Ising model on the lattice of corner-sharing octahedra, with J₁, J₂′, J₃, J₄ and J₄′

The infinite lattice of corner-sharing octahedra consists of the integer points (x, y, z) with exactly one odd coordinate, with metric R² = x² + y² + z². Each site has a spin σ = ±1, and H = Σ J σᵢσⱼ, counting each pair once, with couplings labelled by symmetry class.

class | R² | example | pairs per site
1 | 2 | (1,0,0) to (0,1,0) | 4
2′ | 4 | (−1,0,0) to (1,0,0), ends share 4 class-1 neighbours | 1
3 | 6 | (2,1,0) to (0,0,1) | 8
4 | 8 | (−1,0,0) to (1,2,0), a site at its midpoint | 4
4′ | 8 | (0,0,1) to (2,2,1), no site at its midpoint | 2

Bound the ground-state energy per site, E₀, for (J₁, J₂′, J₃, J₄, J₄′) = (−6, 1, 2, −2, 1), (10, −10, 2, 6, 9), (10, −3, −5, 1, −2), (−5, 1, 1, 1, −1) and (10, −3, 3, 2, 2).

With spatial averages C = ⟨σᵢσⱼ⟩, the energy per site is E = 4J₁C₁ + J₂′C₂′ + 8J₃C₃ + 4J₄C₄ + 2J₄′C₄′. An inequality that holds in every state of a small cluster can be averaged over all the cluster's symmetry images. That makes it a linear constraint on these moments in any configuration, periodic or not. Below, a, b, c, … are the values on a cluster's sites, in order, and brackets give the classes of their pairs. Each step adds a constraint that the last optimum violates, and minimizes E again. The steps were picked from a wider search, with the final certificate known.

For (−6, 1, 2, −2, 1), E = −24C₁ + C₂′ + 16C₃ − 8C₄ + 2C₄′. Term by term, E ≥ −51 at the moments (C₁, C₂′, C₃, C₄, C₄′) = (1, −1, −1, 1, −1).
On the triangle a (1,0,0), b (2,1,0), c (0,0,1) [ab, ac in class 1; bc in 3], ⟨(b+c−a)²⟩ = 3 − 4C₁ + 2C₃ ≥ 1, as the sum is odd, so L₁ = 1 − 2C₁ + C₃ ≥ 0. It was −2 at the last optimum; now linear programming gives E ≥ −27 at (0, −1, −1, 1, −1).
On the right triangle a (−1,0,0), b (1,2,0), c (0,0,1) [ac in 1; bc in 3; ab in 4], (b+c−a)² ≥ 1 gives L₂ = 1 − C₁ + C₃ − C₄ ≥ 0. It was −1; now E ≥ −19 at (1, −1, 1, 1, −1).
On (−1,0,0), (1,2,0), (1,0,2) [ab, ac in 4; bc in 4′], (b+c−a)² ≥ 1 gives L₃ = 1 − 2C₄ + C₄′ ≥ 0. It was −2, but (0, −1, −1, 0, −1) still reaches −19.
On (−1,0,0), (1,0,0), (0,2,1) [ab in 2′; ac, bc in 3], (a+b+c)² ≥ 1 gives L₄ = 1 + C₂′ + 2C₃ ≥ 0. It was −2; now E ≥ −17 at (1/2, −1, 0, 1/2, 0).
On a (2,0,−1), b (0,−1,0), c (1,0,0), d (0,1,0), e (2,0,1) [ac, bc, cd, ce in 1; ae, bd in 2′; ab, ad, be, de in 3], ⟨(a+b−c+d+e)²⟩ = 5 − 8C₁ + 4C₂′ + 8C₃ ≥ 1, so L₅ = 1 − 2C₁ + C₂′ + 2C₃ ≥ 0. It was −1, but (0, 1, −1, 0, −1) still reaches −17.
On (1,2,0), (0,0,1), (2,1,2) [all pairs in class 3], (a+b+c)² ≥ 1 gives L₆ = 1 + 3C₃ ≥ 0. It was −2; now E ≥ −49/3 at (1/3, 1/3, −1/3, 1/3, −1/3).
The certificate is E + 49/3 = 9L₁ + 4L₂ + 2L₃ + L₅ + (1/3)L₆, in which no term is negative. From above, a search of periodic cells suggests σ = −1 only at (1,0,0), (0,1,0), (0,0,1), (1,0,2), (0,3,2), (0,0,3), with periods (2,0,2), (2,0,−2), (0,4,0) (12-site cell). Per cell 16 of 48, 4 of 12, 64 of 96, 16 of 48 and 16 of 24 pairs are antiparallel, which matches the optimum, so E₀ = −49/3.
Relative to the ordering energy (a uniformly random configuration’s energy minus this one’s), 49/3, the gap went 212%, 65%, 16%, 16%, 4.1%, 4.1%, 0, and dropping one constraint reopens it to 53% (L₁), 16% (L₂), 16% (L₃), 4.1% (L₅) or 4.1% (L₆). For general couplings the multipliers are 2J₄ + 2J₄′ − 2J₁ − J₂′ on L₁, −4J₄ − 4J₄′ on L₂, 2J₄′ on L₃, J₂′ on L₅ and (2J₁ − J₂′ + 8J₃ + 2J₄ + 2J₄′)/3 on L₆. Varying J₄′ alone, the proof holds for 1/2 ≤ J₄′ ≤ 2. Above 2 the structure is beaten by σ = −1 only at (1,0,0), (0,1,0), (1,2,0), (0,3,0), (0,0,1), (0,2,3), with periods (2,0,0), (0,4,0), (0,0,4) (12-site cell), with moments (1/3, 1/3, −1/3, 0, −1).

For (10, −10, 2, 6, 9), E = 40C₁ − 10C₂′ + 16C₃ + 24C₄ + 18C₄′. With L₁ to L₆, E ≥ −292/3 at (−1, 1, −1/3, −1, −1).
On (1,0,0), (0,0,1), (2,2,1) [ab in 1; ac in 3; bc in 4′], (a+b+c)² ≥ 1 gives L₇ = 1 + C₁ + C₃ + C₄′ ≥ 0. It was −4/3; now E ≥ −76 at (−1, 1, 1, −1, −1).
On (1,0,0), (0,1,0), (0,0,1) [all pairs in class 1], (a+b+c)² ≥ 1 gives L₈ = 1 + 3C₁ ≥ 0. It was −2; now E ≥ −60 at (−1/3, 1, 1/3, −1, −1).
On the sites of L₃, (a+b+c)² ≥ 1 gives L₉ = 1 + 2C₄ + C₄′ ≥ 0. It was −2; now E ≥ −128/3 at (−1/3, 1, −1/3, −1/3, −1/3).
On a (0,−1,0), b (1,0,0), c (2,1,0), d (2,−1,2), e (0,1,2) [ab, bc in 1; bd, be in 3; ac, ae, cd, de in 4; ad, ce in 4′], ⟨(a+b+c+d+e)²⟩ = 5 + 4C₁ + 4C₃ + 8C₄ + 4C₄′ ≥ 1, so L₁₀ = 1 + C₁ + C₃ + 2C₄ + C₄′ ≥ 0. It was −2/3; now E ≥ −36 at (−1/3, 1, 1/3, 0, −1).
The certificate is E + 36 = 2L₃ + 2L₇ + 8L₈ + 14L₁₀ + 10(1 − C₂′). Take σ = −1 only at (0,1,0), (0,3,0), (0,0,1), (1,0,2), (1,2,2), (0,0,3), with periods (2,0,0), (0,4,0), (0,0,4) (12-site cell). Per cell 32 of 48, 0 of 12, 32 of 96, 24 of 48 and 24 of 24 pairs are antiparallel, which matches the optimum, so E₀ = −36.
Relative to the ordering energy, 36, the gap went 170%, 111%, 67%, 19%, 0, and dropping one constraint reopens it to 1.9% (L₇), 44% (L₈) or 19% (L₁₀). Dropping just L₃ costs nothing. As C₄ = −(1/2)L₇ + (1/2)L₁₀, any configuration within ε of E₀ has −(1/4)ε ≤ C₄ ≤ (1/28)ε.

For (10, −3, −5, 1, −2), E = 40C₁ − 3C₂′ − 40C₃ + 4C₄ − 4C₄′. With L₁ to L₁₀, E ≥ −193/3 at (−1/3, 1, 1, −1, 1).
On (2,1,0), (1,2,0), (0,0,1) [ab in 1; ac, bc in 3], (a+b−c)² ≥ 1 gives L₁₁ = 1 + C₁ − 2C₃ ≥ 0. It was −4/3; now E ≥ −113/3 at (−1/3, 1, 1/3, −1, 1).
On (0,−1,0), (1,0,0), (2,1,0) [ab, bc in 1; ac in 4], (a+b+c)² ≥ 1 gives L₁₂ = 1 + 2C₁ + C₄ ≥ 0. It was −2/3; now E ≥ −35 at (−1/3, 1, 1/3, −1/3, 1).
On the sites of L₇, (a+b−c)² ≥ 1 gives L₁₃ = 1 + C₁ − C₃ − C₄′ ≥ 0. It was −2/3; now E ≥ −97/3 at (−1/3, 1, 1/3, −1/3, 1/3).
On a (1,0,0), b (0,1,0), c (0,0,1), d (2,2,1), e (2,1,2) [ab, ac, bc, de in 1; ad, ae, bd, ce in 3; be, cd in 4′], ⟨(a+b+c−d−e)²⟩ = 5 + 8C₁ − 8C₃ − 4C₄′ ≥ 1, so L₁₄ = 1 + 2C₁ − 2C₃ − C₄′ ≥ 0. It was −2/3; now E ≥ −89/3 at (−1/3, 1, 1/3, −1/3, −1/3).
The certificate is E + 89/3 = (14/3)L₈ + 2L₉ + 14L₁₁ + 6L₁₄ + 3(1 − C₂′). Take σ = −1 only at (0,1,0), (1,2,0), (0,3,0), (0,0,1), (1,2,2), (0,0,3), with periods (2,0,2), (2,0,−2), (0,4,0) (12-site cell). Per cell 32 of 48, 0 of 12, 32 of 96, 32 of 48 and 16 of 24 pairs are antiparallel, which matches the optimum, so E₀ = −89/3.
Relative to the ordering energy, 89/3, the gap went 117%, 27%, 18%, 9.0%, 0, and dropping one constraint reopens it to 7.2% (L₈), 31% (L₁₁) or 9.0% (L₁₄). Dropping just L₉ costs nothing. The simpler choice of σ = −1 only where 2x + z ≡ 0, 1 mod 4 (6-site cell) has moments (−1/3, 1/3, 1/3, −1/3, −1/3), so the certificate's nonzero term is 1 − C₂′ = 2/3, and it lies 3·(2/3) = 2 above the lower bound.

For (−5, 1, 1, 1, −1), E = −20C₁ + C₂′ + 8C₃ + 4C₄ − 2C₄′. With L₁ to L₁₄, E ≥ −19 at (1, −1, 1, −1, 1).
On the sites of L₁₂, (a−b+c)² ≥ 1 gives L₁₅ = 1 − 2C₁ + C₄ ≥ 0. It was −2; now E ≥ −37/3 at (1/3, 1/3, −1/3, −1/3, 1).
On the sites of L₇, (a−b+c)² ≥ 1 gives L₁₆ = 1 − C₁ + C₃ − C₄′ ≥ 0. It was −2/3; now E ≥ −11 at (1, −1, 1, 1, 1).
On (−1,0,0), (1,0,0), (0,1,0) [ac, bc in 1; ab in 2′], (a+b−c)² ≥ 1 gives L₁₇ = 1 − 2C₁ + C₂′ ≥ 0. It was −2, but (1/2, 0, 0, 0, 1/2) still reaches −11.
On a (1,0,0), b (1,2,0), c (0,0,1), d (2,2,1), e (1,0,2) [ac, bd, ce in 1; ab, ae in a further class 2, with R² = 4; ad, bc, de in 3; be, cd in 4′], ⟨(a−b−c+d+e)²⟩ = 5 − 6C₁ + 6C₃ − 4C₄′ ≥ 1, so L₁₈ = 2 − 3C₁ + 3C₃ − 2C₄′ ≥ 0. It was −1/2; now E ≥ −21/2 at (1/2, 0, 0, 0, 1/4).
On the regular hexagon a (0,1,0), b (1,2,0), c (0,0,1), d (2,2,1), e (1,0,2), f (2,1,2) [ab, ac, bd, ce, df, ef in 1; ad, ae, bc, bf, cf, de in 3; af, be, cd in 4′], ⟨(b+c+f−a−d−e)²⟩ = 6 − 12C₁ + 12C₃ − 6C₄′, so L₁₉ = 1 − 2C₁ + 2C₃ − C₄′ ≥ 0. It was −1/4; now E ≥ −10 at (1/2, 0, 0, 0, 0).
The certificate is E + 10 = 3L₁ + (1/2)L₅ + 4L₁₅ + (1/2)L₁₇ + 2L₁₉. Take σ = −1 only where x + y − z ≡ 1, 3 mod 8 (12-site cell). Per cell 12 of 48, 6 of 12, 48 of 96, 24 of 48 and 12 of 24 pairs are antiparallel, which matches the optimum, so E₀ = −10.
Relative to the ordering energy, 10, the gap went 90%, 23%, 10%, 10%, 5.0%, 0, and dropping one constraint reopens it to 10% (L₁), 3.3% (L₅), 70% (L₁₅), 10% (L₁₇) or 5.0% (L₁₉). For general couplings the multipliers are 2J₄′ − 2J₁ − J₂′ − 4J₄ on L₁, (2J₁ + J₂′ + 8J₃ + 4J₄ + 2J₄′)/2 on L₅, 4J₄ on L₁₅, (J₂′ − 2J₁ − 8J₃ − 4J₄ − 2J₄′)/2 on L₁₇ and −2J₄′ on L₁₉. Varying J₂′ alone, the proof holds for 0 ≤ J₂′ ≤ 4. Below 0 the structure is beaten by σ = +1 everywhere, with moments (1, 1, 1, 1, 1). Above 4 it is beaten by σ = −1 only at (1,0,0), (0,1,0), (2,1,0), (1,2,0), (0,0,1), (2,0,1), (0,2,1), (2,2,1), (1,0,2), (0,1,2), (2,1,2), (1,2,2), with periods (4,0,0), (0,4,0), (0,0,4) (24-site cell), with moments (0, −1, 0, −1, 1).

For (10, −3, 3, 2, 2), E = 40C₁ − 3C₂′ + 24C₃ + 8C₄ + 4C₄′. With L₁ to L₁₉, E ≥ −77/3 at (−1/3, 1, −1/3, −1/3, 1/3).
On a (0,0,−1), b (0,−1,0), c (1,0,0), d (2,1,0), e (2,0,1) [ab, ac, bc, cd, ce, de in 1; ad, be in 3; ae, bd in 4], ⟨(a+b+c+d+e)²⟩ = 5 + 12C₁ + 4C₃ + 4C₄ ≥ 1, so L₂₀ = 1 + 3C₁ + C₃ + C₄ ≥ 0. It was −2/3; now E ≥ −23 at (−1/3, 1, −1/3, 1/3, −1/3).
On the sites of L₁₄, ⟨(a+b+c+d+e)²⟩ = 5 + 8C₁ + 8C₃ + 4C₄′ ≥ 1, so L₂₁ = 1 + 2C₁ + 2C₃ + C₄′ ≥ 0. It was −2/3; now E ≥ −61/3 at (−1/3, 1, −1/3, 1/3, 1/3).
On a (0,0,−1), b (1,0,0), c (0,1,0), d (2,1,0), e (1,2,0), f (0,0,1), g (2,0,1), k (0,2,1) [ab, ac, bc, bd, bf, bg, ce, cf, ck, de, dg, ek in 1; be, cd, fg, fk in 2; af in 2′; ad, ae, bk, cg, df, dk, ef, eg in 3; ag, ak in 4; gk in 4′], ⟨(2a+b+c+d+e−f+g+k)²⟩ = 11 + 20C₁ − 4C₂′ + 12C₃ + 8C₄ + 2C₄′ ≥ 1, so L₂₂ = 5 + 10C₁ − 2C₂′ + 6C₃ + 4C₄ + C₄′ ≥ 0. It was −2/3; now E ≥ −58/3 at (−1/3, 2/3, −1/3, 1/3, 1/3).
The certificate is E + 58/3 = (8/3)L₆ + (14/3)L₈ + 2L₂₀ + (5/2)L₂₁ + (3/2)L₂₂. Take σ = −1 only at (1,0,−2), (0,1,−2), (0,1,0), (0,0,1), (0,0,3), (1,0,4), with periods (2,0,0), (0,2,0), (0,0,8) (12-site cell). Per cell 32 of 48, 2 of 12, 64 of 96, 16 of 48 and 8 of 24 pairs are antiparallel, which matches the optimum, so E₀ = −58/3.
Relative to the ordering energy, 58/3, the gap went 33%, 19%, 5.2%, 0, and dropping one constraint reopens it to 6.9% (L₆), 12% (L₈), 5.2% (L₂₀), 8.6% (L₂₁) or 5.2% (L₂₂). As C₂′ = 2/3 − (2/3)L₈ + 2L₂₀ + (1/2)L₂₁ − (1/2)L₂₂, any configuration within ε of E₀ has 2/3 − (1/3)ε ≤ C₂′ ≤ 2/3 + ε.

The searches whose results were kept took 1 s.